Bounds on the spin states of a ligand-bridged pair of spin-1 ions, with an extra electron

The cluster has five orbitals and seven electrons, with model parameters in eV:
- ions A and B: orbitals d₁ and d₂ at ε = −8; U = 6, J = 1
- ligand L: orbital p at ε = 0; no interaction
Each atom has Σ εᵢnᵢ + U Σ nᵢ↑nᵢ↓, plus Kanamori's (U − 5J/2)nᵢnⱼ − 2J Sᵢ·Sⱼ + J(c†ᵢ↑c†ᵢ↓cⱼ↓cⱼ↑ + h.c.) for each pair of its orbitals. The hopping −t Σσ (c†ᵢσ cⱼσ + h.c.) has t = 1 for A(d₁)–L(p) and B(d₁)–L(p).

E(S) is this finite model's lowest energy with total spin S, measured from −24 eV, the rounded minimum without hopping. Which spin is lowest, and how much of the Hilbert space does a proof need?

Bounds are rounded outwards (lower ones down, upper ones up, after a tiny safety margin that can shift even round values). Unless stated otherwise, differences and percentages come from the printed numbers, and those marked ≤ are rounded up.

Write n(s) for an atom with n electrons and spin s. The atomic multiplets used below are
- A and B: 1(1/2) at −8; 2(1) at −13; 2(0) at −11 and −9; 3(1/2) at −11; 4(0) at −6
- L: 0 for any filling

Sort the states of spin S into classes by the multiplet on each atom, merging classes that differ by a symmetry of the bond pattern. If a state's parts have lengths xₖ, then ⟨H⟩ ≥ Σ fₖxₖ² − 2Σ τₖₗxₖxₗ, where fₖ is class k's atomic energy and τₖₗ, for l < k, is the norm of the hopping between two classes. So this comparison matrix's lowest eigenvalue bounds E(S) from below. H also conserves the parity of the electron count in each of {A(d₁), L(p), B(d₁)}, A(d₂) and B(d₂), so each parity sector can have its own matrix, and E(S) is at least the least of their bounds. Numerically a lowest state lies in (even, odd, even) for S = 1/2 and (odd, odd, odd) for S = 3/2. There the matrix has eight classes for S = 1/2 and two classes for S = 3/2.

class | A L B | f | τ to earlier rows, S = 1/2 | τ to earlier rows, S = 3/2 | x² at the bound, S = 3/2 | true weight
1 | 3(1/2) 2(0) 2(1) | 0 | – | – | 0.789 | 0.789
2 | 3(1/2) 1(1/2) 3(1/2) | 2 | 1.00 to 1 | 1.41 to 1 | 0.211 | 0.211
3 | 3(1/2) 2(0) 2(0) | 2 | 1.22 to 2 | no such state | – | –
4 | 3(1/2) 2(0) 2(0) | 4 | 1.00 to 2 | no such state | – | –
5 | 4(0) 1(1/2) 2(1) | 5 | 1.00 to 1 | no such state | – | –
6 | 4(0) 0(0) 3(1/2) | 7 | 1.41 to 2, 1.22 to 5 | no such state | – | –
7 | 4(0) 1(1/2) 2(0) | 7 | 1.00 to 3, 0.707 to 6 | no such state | – | –
8 | 4(0) 2(0) 1(1/2) | 10 | 1.22 to 5, 0.707 to 7 | no such state | – | –

With their entries unrounded, the matrices' lowest eigenvalues are at least −0.80436 and −0.73206. Next, keep all states below a cut in f. Alone they give an upper bound. Keeping their coupling to the rest, whose own block is replaced by floors from its comparison matrix, gives a lower bound. For S = 3/2 the cuts keep 4, 8, 10 and 10 of 10 states. The last row is a verified diagonalization, and the others took 0.08 s in all.

method | E(1/2) | E(3/2)
classes by charge alone | ≥ −1.2698 | ≥ −0.8679
classes by multiplet | ≥ −1.0611 | ≥ −0.8679
classes by multiplet and parity | ≥ −0.8044 | ≥ −0.7321
cut at 1 eV | [−0.805, 0.001] | [−0.733, 0.001]
cut at 3 eV | [−0.750, −0.618] | [−0.7321, −0.7320]
cut at 6 eV | [−0.7242, −0.6397] | [−0.7321, −0.7320]
cut at 10 eV | [−0.7225, −0.7177] | [−0.7321, −0.7320]
all states | [−0.72248, −0.72247] | [−0.73206, −0.73205]

For S = 3/2 the multiplet bound in the sector shown is tight to 10⁻⁶ eV before rounding. The ground state is a quartet, and the doublet is 9.57 to 9.59 meV higher. Given its upper bound, the rows down to the cut at 6 eV already exclude the other spin shown. Comparing the bounds by multiplet and parity with each other would wrongly favour S = 1/2.

With every hopping scaled, the bound by multiplet and parity and a numerical eigenvector give these brackets.

factor | E(1/2) | E(3/2) | width/|E(3/2)|
0.25 | [−0.04686, −0.04616] | [−0.06067, −0.06066] | ≤0.02%
0.5 | [−0.1862, −0.1775] | [−0.22475, −0.22474] | ≤0.01%
1.5 | [−1.794, −1.589] | [−1.34521, −1.34520] | ≤0.01%
2 | [−2.973, −2.656] | [−2.00001, −1.99999] | ≤0.01%